The dipole moment μ_z of cyclobutenedione from density matrices under an energy cap

Cyclobutenedione, C₄H₂O₂, is the planar ring C(O)–C(O)–CH–CH, numbered 1 to 4 in that order, with O5 on C1 and O6 on C2. The ring atoms lie on a circle in the yz plane, with z pointing from its centre to the middle of C1–C2 and numbers increasing from +z towards +y, and outside bonds are radial. Its bonds, and their symmetric copies, are C1–C2 = 1.58, C2–C3 = 1.51, C3–C4 = 1.36, C1–O5 = 1.19 and C–H = 1.09 Å. Ĥ is the Coulomb Hamiltonian of 6 π electrons (36 more are frozen) in 6 orbitals: π₁² π₂² π₃² of Hartree–Fock (RHF) in cc-pVDZ, and the 3 virtual π combinations closest to the STO-3G space. Its rounded integrals define a finite-basis problem, not the continuum one. Energies are in mEh, with totals counted from E(RHF) = −302.320 Eh. The Fock levels are π₁ −612 (23% each on C1 and C2), π₂ −539 (34% each on O5 and O6), π₃ −425 (37% each on C3 and C4), π₄ 151 (33% each on C3 and C4), π₅ 177 (27% each on C1 and C2) and π₆ 392 (25% each on C1 and C2). Percentages are uncertified weights of orbitals on atoms and, below, of vectors in excitations i → a of the RHF determinant (only the largest are listed).

ψ is the lowest of 92 ¹A₁ states (in C₂v), and A is the dipole moment μ_z, Σqz over all charges q, about the centre of nuclear charge (in D). Operators are projected on these states. Enclose ⟨A⟩ in ψ by semidefinite programs over the 201 elements of the one- and two-electron density matrices, given the electron number N, the spin S and an upper bound U on the energy. Bounds are rounded outwards. Widths are taken from the printed bounds; other table entries, intermediate steps and diagnostics use unrounded values.

The one-electron matrix of A has the rounded eigenvalues −4.89, −4.88, −1.22, −1.21, 6.07, 6.12, and the frozen electrons add −0.32. Filling the unrounded ones from either end with 3 pairs gives A₋ = −22.3 ≤ A ≤ A₊ = 21.7. Shell by shell, RHF gives −0.316 (frozen electrons) − 2×1.695 (π₁) − 2×3.792 (π₂) + 2×3.244 (π₃) ≈ −4.80. Every state has ⟨O†O⟩ ≥ 0 for O ~ aa (D), a†a† (Q) and a†a (G), and ⟨O†O + OO†⟩ ≥ 0 for aaa (T1) and a†aa (T2). For O ~ a†a that keep its spin and spatial symmetry, the eigenstate ψ also obeys 6 Brillouin equations ⟨[Ĥ, O]⟩ = 0 (B) and, being the lowest, stability, ⟨[O†, [Ĥ, O]]⟩ ≥ 0 (St). So ⟨A⟩ lies between the extremes of A over all density matrices that pass these tests and have ⟨Ĥ⟩ ≤ U; no gap is needed. With U = −76.41, from full CI, verified dual solutions give these intervals, whose widths are in units of 0.819, the distance from RHF's −4.803 to the uncertified true −3.984:
conditions | largest block | seconds | energy ≥ | ⟨A⟩ | width
D and occupations ≤ 2 | 12 | 0.062 | −1304 | [−22.3, 12.2] | 42
DQ | 12 | 0.072 | −122 | [−6.8, −0.3] | 7.9
DQG | 18 | 0.14 | −80.8 | [−5.0, −3.2] | 2.2
DQG + B | 18 | 0.13 | −80.8 | [−4.36, −3.71] | 0.79
DQG + T1 + T2 | 108 | 1.6 | −76.456 | [−4.08, −3.89] | 0.23
DQG + T1 + T2 + B | 108 | 1.6 | −76.456 | [−4.017, −3.952] | 0.079

B removes 64% of the DQG width. It cannot raise the energy bound, since the relaxed set is closed under orbital rotations. T1 and T2 take the distance from that bound to U from 4.39 to 0.046, for which a square-root law predicts a width of 1.8×√(0.046/4.39) ≈ 0.18; it is 0.19. Keeping occupations between 0 and 2, DQG + B gives [−4.9, −3.6] without D, [−4.7, −3.6] without Q and [−5.1, −0.4] without G.

On states of this N and S, with the squares O†O sorted by O's spin, the DQG certificates read, with rounded multipliers, A + 5.0 ⪰ 0.108(U − Ĥ) + squares, whose mean in ψ includes 38% from singlet G, 31% from triplet G and 15% from singlet Q; and −3.2 − A ⪰ 0.0943(U − Ĥ) + squares, whose mean in ψ includes 52% from singlet G, 21% from triplet G and 16% from singlet Q. DQG's extreme one-electron density matrices (uncertified) differ most in:
element | of A | at the minimum | in ψ | at the maximum
π₃–π₅ | 2.99 | −0.065 | 0.064 | 0.147
π₂–π₄ | 1.65 | 0.012 | 0.036 | 0.096
π₂–π₆ | 0.85 | −0.006 | 0.023 | 0.021
π₅ | −1.58 | 0.068 | 0.068 | 0.094
The minimum has |⟨[Ĥ, O]⟩| = 110 for the rotation of π₃ into π₅, and a violated doublet T2 condition, led by a†(π₃) a(π₁) a(π₄). The maximum has |⟨[Ĥ, O]⟩| = 100 for the rotation of π₃ into π₅, and a violated doublet T2 condition, led by a†(π₃) a(π₂) a(π₄).

Looser caps give these intervals, beside the extremes over genuine states under the same cap:
cap U | all ¹A₁ states (uncertified) | DQG | DQG + B | DQG + B + St
none | – | [−22.3, 21.7] | [−19.5, 20.7] | [−13.6, 9.6]
0 (RHF) | [−8.2, −0.7] | [−8.4, −0.5] | [−6.2, −2.3] | [−6.2, −2.3]
−72.2 (CISD) | [−4.9, −3.2] | [−5.4, −2.8] | [−4.51, −3.57] | [−4.51, −3.57]
−76.41 (full CI) | [−4.006, −3.962] | [−5.0, −3.2] | [−4.36, −3.71] | [−4.36, −3.71]

Under the RHF and CISD caps, DQG + B gives a narrower interval than perfect knowledge of which density matrices belong to states would. With no cap, B and St leave 53% of DQG's interval, and B alone 91%. The RHF value, −4.8032, is first excluded by DQG + B, and DQG + T1 + T2 + B proves that correlation in this space raises ⟨A⟩ by 0.786 to 0.852 D. ⟨A⟩ is negative, as DQ is the first to prove.